Does a stack of three dielectric layers reflect at every angle up to 60°?

An infinite stack of period 1 has thicknesses d = 0.2, 0.3 and 0.5 and permittivities ε = 8, 2 and 2.5. Let ν be the period over the vacuum wavelength, and λ = (2πν)². Light that has angle θ in vacuum obeys −(p u′)′ = λ w u, with p = 1 and w = ε − sin²θ for TE waves, or p = 1/ε and w = 1 − sin²θ/ε for TM waves. The first gap runs from ν₁ to ν₂. Is any frequency in it for both polarizations and all θ ≤ 60°?

Bounds are rounded outwards (lower ones down, upper ones up). Percentages come from the printed numbers.

As θ grows w falls, so by min–max every edge rises, and only ν₂ at 0° and ν₁ at 60° matter. At 0° the two polarizations have the same bands, so start there with TE. The edges are the two lowest antiperiodic eigenvalues λⱼ = 1/xⱼ, and by Hadamard's theorem the period's transfer matrix has (2 + tr T)/4 = Π(1 − λxⱼ). A layer with r = d/p, m = wd and φ² = λrm multiplies (u, pu′) by [[cos φ, r sin φ/φ], [−λm sin φ/φ, cos φ]]. The running product T is a power series with exact rational coefficients, shown here cut short and rounded:

through layer | r | m | T₁₁ | T₁₂ | T₂₁ | T₂₂
1 | 0.2 | 1.6 | 1 − 0.16λ + 0.0042667λ² | 0.2 − 0.010667λ | −1.6λ + 0.085333λ² | 1 − 0.16λ + 0.0042667λ²
2 | 0.3 | 0.6 | 1 − 0.73λ + 0.060017λ² | 0.5 − 0.085667λ | −2.2λ + 0.34333λ² | 1 − 0.37λ + 0.030017λ²
3 | 0.5 | 1.25 | 1 − 2.1425λ + 0.59067λ² | 1 − 0.479λ | −3.45λ + 2.0735λ² | 1 − 1.3075λ + 0.33411λ²

The full, unrounded product has
(2 + tr T)/4 ≈ 1 − 0.8625 λ + 0.231193 λ² − 0.0244915 λ³ + 0.00138715 λ⁴ − 4.88673×10⁻⁵ λ⁵ + …

The xⱼ are the Green's operator's eigenvalues, all positive, and Newton's identities give its traces sₙ = Σ xⱼⁿ:
s₁ = Σr Σm/4 = 1×3.45/4 = 0.8625
s₂ ≈ 0.8625 s₁ − 0.231193 × 2 ≈ 0.281520
s₃ ≈ 0.8625 s₂ − 0.231193 s₁ + 0.0244915 × 3 ≈ 0.116882
s₄ ≈ 0.8625 s₃ − 0.231193 s₂ + 0.0244915 s₁ − 0.00138715 × 4 ≈ 0.0513006
s₅ ≈ 0.8625 s₄ − 0.231193 s₃ + 0.0244915 s₂ − 0.00138715 s₁ + 4.88673×10⁻⁵ × 5 ≈ 0.0231672

Since x₁ ≤ s₁, ν₁ ≥ 0.171 (Lyapunov, Krein). The ratio sₙ/sₙ₋₁ bounds x₁ from below, being a weighted mean of the xⱼ. Likewise the roots of (s₃ − xs₂)(s₅ − xs₄) = (s₄ − xs₃)² are Ritz values, and bound x₁ and x₂ from below. From these s₂ to s₅, x² − 0.67361x + 0.097442 ≈ 0, so x₁ ≥ 0.46327 and x₂ ≥ 0.210. Each leaves less of s₅ for the other: x₁⁵ + x₂⁵ ≤ s₅, with x₂ ≤ x₁, gives x₁ ≤ 0.46928 and x₂ ≤ 0.284. The exact traces confirm all four. Without rounding, in terms of ν = 1/(2π√x), and ending at other traces, against a true gap of about 0.08854 (uncertified, from the roots of 2 + tr T):

last trace | ν₁ | ν₂ | share of the gap proved
1 | ≥ 0.171 | ≥ 0.242 | none
2 | [0.218, 0.279] | ≥ 0.259 | none
3 | [0.227, 0.248] | ≥ 0.266 | 20.3%
4 | [0.2307, 0.2387] | [0.276, 0.558] | 42.1%
5 | [0.2323, 0.2339] | [0.298, 0.348] | 72.4%
6 | [0.23277, 0.23292] | [0.3162, 0.3248] | 94.1%
7 | [0.232821, 0.232832] | [0.3205, 0.3219] | 99.0%
8 | [0.2328251, 0.2328260] | [0.32125, 0.32144] | 99.9%
9 | [0.2328254, 0.2328255] | [0.321351, 0.321379] | 99.98%

For TM at 60°:

through layer | r | m | T₁₁ | T₁₂ | T₂₁ | T₂₂
1 | 1.6 | 0.18125 | 1 − 0.145λ + 0.0035042λ² | 1.6 − 0.077333λ | −0.18125λ + 0.0087604λ² | 1 − 0.145λ + 0.0035042λ²
2 | 0.6 | 0.1875 | 1 − 0.31λ + 0.019483λ² | 2.2 − 0.26558λ | −0.36875λ + 0.049659λ² | 1 − 0.50125λ + 0.032313λ²
3 | 1.25 | 0.35 | 1 − 0.98969λ + 0.19095λ² | 3.45 − 1.4645λ | −0.71875λ + 0.26434λ² | 1 − 1.49λ + 0.29904λ²

The full, unrounded product has
(2 + tr T)/4 ≈ 1 − 0.619922 λ + 0.122498 λ² − 0.00963398 λ³ + 0.000405621 λ⁴ − 1.06249×10⁻⁵ λ⁵ + …

s₁ = Σr Σm/4 = 3.45×0.71875/4 = 0.619921875
s₂ ≈ 0.619922 s₁ − 0.122498 × 2 ≈ 0.139307
s₃ ≈ 0.619922 s₂ − 0.122498 s₁ + 0.00963398 × 3 ≈ 0.0393222
s₄ ≈ 0.619922 s₃ − 0.122498 s₂ + 0.00963398 s₁ − 0.000405621 × 4 ≈ 0.0116617
s₅ ≈ 0.619922 s₄ − 0.122498 s₃ + 0.00963398 s₂ − 0.000405621 s₁ + 1.06249×10⁻⁵ × 5 ≈ 0.00355621

From these s₂ to s₅, x² − 0.47039x + 0.049064 ≈ 0, so x₁ ≥ 0.31426 and x₂ ≥ 0.156. Then x₁ ≤ 0.32205 and x₂ ≤ 0.218. The exact traces confirm all four. Without rounding, in terms of ν = 1/(2π√x), and ending at other traces, against a true gap of about 0.08439:

last trace | ν₁ | ν₂ | share of the gap proved
1 | ≥ 0.202 | ≥ 0.285 | none
2 | [0.260, 0.336] | ≥ 0.309 | none
3 | [0.272, 0.300] | ≥ 0.314 | 16.6%
4 | [0.277, 0.291] | [0.321, 0.695] | 35.5%
5 | [0.2804, 0.2840] | [0.340, 0.403] | 66.4%
6 | [0.28154, 0.28193] | [0.359, 0.371] | 91.3%
7 | [0.281676, 0.281709] | [0.3651, 0.3668] | 98.8%
8 | [0.2816882, 0.2816909] | [0.36594, 0.36618] | 99.8%
9 | [0.2816891, 0.2816895] | [0.366063, 0.366096] | 99.98%

So ν₁ at 60° lies in [0.2816891, 0.2816895] for TM, and nine traces likewise put it in [0.25366, 0.25367] for TE, against [0.321351, 0.321379] for ν₂ at 0°. Hence 0.2816895 < ν < 0.321351 is in the gap throughout, which is 45% of the gap proved at 0°.